Shooting with a truncated series for a quadratic-plus-sextic potential in two dimensions

(a) A particle in two dimensions has H = −∇² + V with V = r⁶/5 + r²/2 (ħ²/2m = 1). E₀ is its lowest energy. Enclose E₀ with a few terms of a Taylor series.
(b) As in (a), with V = r⁶ + r²/2.
(c) As in (a), with V = 2r⁶ + r²/2.

Bounds are rounded outwards (lower ones down, upper ones up). Gaps and percentages come from the rounded numbers as printed.

(a) The ground state has no node, so work among radial states. Here ∇²ψ = ψ″ + ψ′/r, with weight r.

Solve (H − E)Pφ = 0 by a series P = Σcₙrⁿ with c₀ = 1, and cut it off, leaving (H − E)Pφ = Rφ. If P > 0 and R ≥ 0, Barta's inequality gives E₀ ≥ E. If R ≤ 0 up to a first zero of P, then Pφ cut off there is a trial state, and E₀ ≤ E.

With E = 9/5 and φ = e^(−r²), n²cₙ = (4n − 29/5)cₙ₋₂ − (7/2)cₙ₋₄ + (1/5)cₙ₋₈. So c₂ = (11/5)/4 = 11/20 and c₄ = (561/100 − 7/2)/16 = 211/1600. Stopping there,
  P = 211r⁴/1600 + 11r²/20 + 1 > 0
  R = 211r¹⁰/8000 + 11r⁸/100 − 837r⁶/3200 + 3801r⁴/8000 = r⁴(r² − 3/2)²(211r²/8000 + 1513/8000) + 7887r⁶/32000 + 1587r⁴/32000 ≥ 0
so E₀ ≥ 9/5 = 1.8.

With E = 7/3 and φ = e^(−r²/2), n²cₙ = (2n − 13/3)cₙ₋₂ − (1/2)cₙ₋₄ + (1/5)cₙ₋₈. So c₂ = (−1/3)/4 = −1/12 and c₄ = (−11/36 − 1/2)/16 = −29/576. Stopping there,
  P(3) = 1 − 3/4 − 261/64 < 0
  −R = 29r¹⁰/2880 + r⁸/60 − 1297r⁶/5760 + 595r⁴/1728 = (29/2880)r⁶(r² − 2)² + (41/720)r⁴(r² − 7/3)² + r⁶/3456 + 889r⁴/25920 ≥ 0 up to r = 3
so E₀ ≤ 7/3 < 2.34.

So 1.80 ≤ E₀ ≤ 2.34, a gap of 25% of the zero-point energy. Numerically (uncertified) E₀ ≈ 2.126. On the same scale the lower bound misses it by 15%, and the upper by 10%.

(b) With E = 2 and φ = e^(−5r²/4), n²cₙ = (5n − 7)cₙ₋₂ − (23/4)cₙ₋₄ + cₙ₋₈. So c₂ = 3/4 and c₄ = (39/4 − 23/4)/16 = 1/4. Stopping there,
  P = r⁴/4 + 3r²/4 + 1 > 0
  R = r¹⁰/4 + 3r⁸/4 − 7r⁶/16 + 23r⁴/16 = r⁴(r² − 1)²(r²/4 + 5/4) + 29r⁶/16 + 3r⁴/16 ≥ 0
so E₀ ≥ 2.

With E = 3 and φ = e^(−5r²/4), n²cₙ = (5n − 8)cₙ₋₂ − (23/4)cₙ₋₄ + cₙ₋₈. So c₂ = 2/4 = 1/2, c₄ = (6 − 23/4)/16 = 1/64 and c₆ = (11/32 − 23/8)/36 = −9/128. Stopping there,
  P(2) = 1 + 2 + 1/4 − 9/2 < 0
  −R = 9r¹²/128 − r¹⁰/64 − 463r⁸/512 + 343r⁶/256 = (9/128)r⁸(r² − 2)² + (17/64)r⁶(r² − 607/272)² + 4735r⁶/278528 ≥ 0 up to r = 2
so E₀ ≤ 3.

So 2.00 ≤ E₀ ≤ 3.00, a gap of 35% of the zero-point energy. Numerically (uncertified) E₀ ≈ 2.871. On the same scale the lower bound misses it by 30%, and the upper by 4.5%.

(c) With E = 8/3 and φ = e^(−3r²/2), n²cₙ = (6n − 26/3)cₙ₋₂ − (17/2)cₙ₋₄ + 2cₙ₋₈. So c₂ = (10/3)/4 = 5/6 and c₄ = (115/9 − 17/2)/16 = 77/288. Stopping there,
  P = 77r⁴/288 + 5r²/6 + 1 > 0
  R = 77r¹⁰/144 + 5r⁸/3 − 157r⁶/576 + 97r⁴/432 = r⁴(r² − 1/3)²(77r²/144 + 97/48) + r⁸/432 + 5263r⁶/5184 ≥ 0
so E₀ ≥ 8/3 > 2.66.

With E = 3 and φ = e^(−3r²/4), n²cₙ = (3n − 6)cₙ₋₂ − (7/4)cₙ₋₄ + 2cₙ₋₈. So c₂ = 0/4 = 0, c₄ = (−7/4)/16 = −7/64, c₆ = (−21/16)/36 = −7/192 and c₈ = (−21/32 + 49/256 + 2)/64 = 393/16384. Stopping there,
  P = 393r⁸/16384 − 7r⁶/192 − 7r⁴/64 + 1 = (r² − 3)²(393r⁴/16384 + 2r²/27 + 1/9) + 7385r⁶/221184 + 397r⁴/49152 > 0
  R = 393r¹⁴/8192 − 7r¹²/96 − 17087r¹⁰/65536 + 3929r⁸/6144 = r⁸(r² − 2)²(393r²/8192 + 731/6144) + 4579r¹⁰/196608 + 335r⁸/2048 ≥ 0
so E₀ ≥ 3.

With E = 7/2 and φ = e^(−3r²/2), n²cₙ = (6n − 19/2)cₙ₋₂ − (17/2)cₙ₋₄ + 2cₙ₋₈. So c₂ = (5/2)/4 = 5/8, c₄ = (145/16 − 17/2)/16 = 9/256 and c₆ = (477/512 − 85/16)/36 = −2243/18432. Stopping there,
  P(2) = 1 + 5/2 + 9/16 − 2243/288 < 0
  −R = 2243r¹²/9216 − 9r¹⁰/128 − 84211r⁸/36864 + 109999r⁶/36864 = (2243/9216)r⁸(r² − 2)² + (2081/2304)r⁶(r² − 9/5)² + r⁶(52999/921600 − 389r²/61440) ≥ 0 up to r = 2
so E₀ ≤ 7/2 = 3.5.

So 3.00 ≤ E₀ ≤ 3.50, a gap of 15% of the zero-point energy. Numerically (uncertified) E₀ ≈ 3.324. On the same scale the lower bounds 2.66 and 3.00 miss it by 20% and 9.7%, and the upper by 5.3%.